Energy bounds for the spin-½ XX–Heisenberg chain with correlated random bonds

An infinite chain has spins Sₙ of length ½ (ħ = 1). A bond of type A adds SˣₙSˣₙ₊₁ + SʸₙSʸₙ₊₁ to H, and one of type B adds 0.75 Sₙ·Sₙ₊₁. The letters form a Markov chain: A follows A with probability 2/3, and follows B with probability 3/4. Bound the ground-state energy per site, e.

Bounds are rounded outwards (lower ones down, upper ones up). Gaps and percentages come from the printed numbers.

A and B have frequencies 9/13 and 4/13. Share each term equally among the windows of three spins that hold it. H is the sum of the windows' operators, so e is at least the mean of their lowest levels.

bonds | frequency | operator | lowest level
AA | 6/13 | 0.5 (Sˣ₁Sˣ₂ + Sʸ₁Sʸ₂) + 0.5 (Sˣ₂Sˣ₃ + Sʸ₂Sʸ₃) | −√2/4 ≈ −0.35355
AB | 3/13 | 0.5 (Sˣ₁Sˣ₂ + Sʸ₁Sʸ₂) + 0.375 S₂·S₃ | −(1 + 4√7)/32 ≈ −0.36197
BA | 3/13 | 0.375 S₁·S₂ + 0.5 (Sˣ₂Sˣ₃ + Sʸ₂Sʸ₃) | −(1 + 4√7)/32 ≈ −0.36197
BB | 1/13 | 0.375 S₁·S₂ + 0.375 S₂·S₃ | −0.375

So e ≥ −0.3591.

From above, cut the chain into blocks in symmetrized ground states, so that cut bonds average to zero. For example, open blocks have ground energies −0.500 for A, −0.563 for B, −1.118 for AAA, −1.160 for AAB, −1.110 for ABA, −1.158 for ABB, −1.208 for BAB and −1.212 for BBB. Cuts chosen from left to right, each after seeing the bonds of the longest allowed block and the next bond, give e ≤ −0.259 for blocks of up to 2 spins, −0.285 for 4, −0.296 for 6, −0.301 for 8 and −0.305 for 10.

In the optimized lower bounds below, each window may pass to the next any operator on their common spins, which can beat the shares printed above. A gap is the distance to −0.305, as a fraction of |e| ≈ 0.305.

spins | words | equal shares | gap | optimized | gap | time
3 | 4 | −0.3591 | 18% | −0.3591 | 18% | 0.1 s
4 | 8 | −0.381 | 25% | −0.358 | 17% | 0.8 s
5 | 16 | −0.347 | 14% | −0.337 | 10% | 3 s
6 | 32 | −0.356 | 17% | −0.337 | 10% | 16 s

Hence −0.337 ≤ e ≤ −0.305. The lower bound comes from the optimized windows of five spins in this table, by a separate certificate that is not printed. As an uncertified estimate, a matrix-product state on a typical sample of 1500 bonds has −0.321 per site, which suggests that roughly 50% of this gap is the upper bound's.